Excited levels of a potential that changes its power, bounded by tangent power laws

In the continuum in three dimensions, H = −∇² + V(r) (ħ = 1, mass ½), with V(r) = 4r√(1 + r). A level (n,ℓ) has n radial nodes and angular momentum ℓ. Bound (0,5), (1,4), (3,1), (0,6), (2,3), (3,4), (6,0), (0,12) and (0,20), with errors relative to each level's kinetic energy.

Bounds are rounded outwards (lower ones down, upper ones up). Errors and gaps come from the printed numbers.

Here V′ = 2(2 + 3r)/√(1 + r) is positive, and V″ = (4 + 3r)/(1 + r)^(3/2). If V is a convex function of h(r), each tangent c + a h lies below V and bounds every level from below, by min–max. Concavity gives upper bounds. Any contact radius t is valid. The tables round the best t, and give the tangent's a and c, the level in the potential a h, and the bound that results. Errors are measured from the middle of the node count's intervals, in the last table.

For h = −1/r, rV″ + 2V′ = (8 + 24r + 15r²)/(1 + r)^(3/2) is positive, so V is convex in h. Then a = 2t²(2 + 3t)/√(1 + t) and c = 2t(4 + 5t)/√(1 + t). The Coulomb levels give E ≥ c − 0.25a²/N², with N = n + ℓ + 1. This is best where t³V′ = 2t³(2 + 3t)/√(1 + t) equals 2N².
level | N | t | a | c | level of a h | lower | error
(0,5) | 6 | 1.98 | 36.064 | 31.886 | −9.032 | 22.85 | 13%
(1,4) | 6 | 1.98 | 36.06 | 31.89 | −9.03 | 22.8 | 36%
(3,1) | 5 | 1.78 | 27.90 | 27.54 | −7.78 | 19.7 | 79%
(0,6) | 7 | 2.2 | 46.54 | 36.90 | −11.05 | 25.8 | 12%
(2,3) | 6 | 1.98 | 36.06 | 31.89 | −9.03 | 22.8 | 55%
(3,4) | 8 | 2.3 | 51.834 | 39.25 | −10.50 | 28.7 | 57%
(6,0) | 7 | 2.2 | 46.54 | 36.90 | −11.05 | 25.8 | 95%
(0,12) | 13 | 3.1 | 107.26 | 59.71 | −17.02 | 42.6 | 6.9%
(0,20) | 21 | 4.1 | 212.89 | 88.96 | −25.69 | 63.2 | 4.3%

For h = r², rV″ − V′ = −(4 + 6r + 3r²)/(1 + r)^(3/2) is negative, so V is concave in h. Then a = (2 + 3t)/(t√(1 + t)) and c = t(2 + t)/√(1 + t). The oscillator gives E ≤ c + M√a, with M = 4n + 2ℓ + 3. This is best where t³V′ = 2t³(2 + 3t)/√(1 + t) equals 0.5M².
level | M | t | a | c | level of a h | upper | error
(0,5) | 13 | 2.1 | 2.2448 | 4.890 | 19.477 | 24.37 | 2.3%
(1,4) | 15 | 2.3 | 2.1301 | 5.444 | 21.892 | 27.34 | 5.7%
(3,1) | 17 | 2.4 | 2.079 | 5.73 | 24.51 | 30.3 | 10%
(0,6) | 15 | 2.3 | 2.1301 | 5.444 | 21.892 | 27.34 | 2.0%
(2,3) | 17 | 2.4 | 2.0789 | 5.727 | 24.511 | 30.24 | 7.8%
(3,4) | 23 | 2.9 | 1.868 | 7.20 | 31.44 | 38.7 | 8.3%
(6,0) | 27 | 3.2 | 1.769 | 8.12 | 35.91 | 44.1 | 11%
(0,12) | 27 | 3.2 | 1.7688 | 8.119 | 35.909 | 44.03 | 1.1%
(0,20) | 43 | 4.2 | 1.52441 | 11.4193 | 53.0908 | 64.52 | 0.69%

For h = r, V″ = (4 + 3r)/(1 + r)^(3/2) is positive, so V is convex in h. Then a = 2(2 + 3t)/√(1 + t) and c = −2t²/√(1 + t). By scaling, E ≥ c + ε a^(2/3), where ε is a node-count bound for −∇² + r.
level | ε | t | a | c | level of a h | lower | error
(0,5) | 6.493 | 2.1 | 9.4282 | −5.009 | 28.978 | 23.96 | 1.9%
(1,4) | 6.9992 | 2.2 | 9.6151 | −5.411 | 31.648 | 26.23 | 4.6%
(3,1) | 7.4056 | 2.3 | 9.7986 | −5.824 | 33.911 | 28.08 | 8.3%
(0,6) | 7.1559 | 2.2 | 9.6151 | −5.411 | 32.357 | 26.94 | 1.6%
(2,3) | 7.5046 | 2.3 | 9.79858 | −5.8241 | 34.3639 | 28.53 | 6.5%
(3,4) | 9.1683 | 2.8 | 10.67 | −8.044 | 44.436 | 36.3 | 7.4%
(6,0) | 10.04 | 3 | 11.00 | −9.00 | 49.66 | 40.6 | 9.6%
(0,12) | 10.644 | 3.2 | 11.3204 | −9.993 | 53.664 | 43.67 | 0.94%
(0,20) | 14.552 | 4.2 | 12.805 | −15.471 | 79.648 | 64.17 | 0.63%

For h = r^(3/2), rV″ − V′/2 = −(2 + r)/(1 + r)^(3/2) is negative, so V is concave in h. Then a = 4(2 + 3t)/(3√t √(1 + t)) and c = 4t/(3√(1 + t)). By scaling, E ≤ c + ε a^(4/7), where ε is a node-count bound for −∇² + r^(3/2).
level | ε | t | a | c | level of a h | upper | error
(0,5) | 9.7663 | 2.1 | 4.33737 | 1.5903 | 22.5870 | 24.178 | 0.35%
(1,4) | 10.91 | 2.2 | 4.32166 | 1.6398 | 25.1799 | 26.820 | 0.87%
(3,1) | 11.969 | 2.4 | 4.2942 | 1.735 | 27.524 | 29.26 | 1.7%
(0,6) | 11.053 | 2.3 | 4.30733 | 1.6881 | 25.4615 | 27.150 | 0.28%
(2,3) | 12.052 | 2.4 | 4.2942 | 1.735 | 27.714 | 29.45 | 1.2%
(3,4) | 15.606 | 2.8 | 4.2511 | 1.915 | 35.681 | 37.60 | 1.1%
(6,0) | 17.761 | 3.1 | 4.22615 | 2.041 | 40.472 | 42.52 | 1.5%
(0,12) | 18.352 | 3.2 | 4.21888 | 2.0819 | 41.7772 | 43.860 | 0.12%
(0,20) | 27.389 | 4.2 | 4.16548 | 2.4558 | 61.8971 | 64.353 | 0.061%

A validated node count gives the true levels. They are shown with the gap between the best bounds above, the uncertified kinetic energy and mean radius, and the local power 1 + rV″/V′ there:
level | E between | envelope gap | ⟨T⟩ | ⟨r⟩ | power
(0,5) | 24.1442 and 24.1443 | 2.3% | 9.68 | 2.05 | 1.42
(1,4) | 26.7265 and 26.7266 | 5.5% | 10.8 | 2.17 | 1.42
(3,1) | 29.062 and 29.063 | 10% | 11.8 | 2.26 | 1.43
(0,6) | 27.1194 and 27.1195 | 1.9% | 10.9 | 2.23 | 1.42
(2,3) | 29.308 and 29.309 | 7.7% | 11.9 | 2.30 | 1.43
(3,4) | 37.435 and 37.436 | 8.5% | 15.3 | 2.73 | 1.44
(6,0) | 42.259 and 42.260 | 11% | 17.3 | 2.94 | 1.44
(0,12) | 43.8387 and 43.8389 | 1.1% | 17.9 | 3.16 | 1.45
(0,20) | 64.3368 and 64.3369 | 0.69% | 26.5 | 4.15 | 1.46

Of the eight steps between these levels in order of energy, the envelopes prove (0,5) < (1,4), (1,4) < (0,6), (0,6) < (3,1), (2,3) < (3,4), (3,4) < (6,0), (6,0) < (0,12) and (0,12) < (0,20). Convexity in −1/r itself (Baumgartner–Grosse–Martin) puts (1,4) above (0,5) and (2,3) above (1,4), in fact by 2.6 and 2.6. Concavity in r² puts (1,4) below (0,6) and (3,1) below (2,3), in fact by 0.39 and 0.25.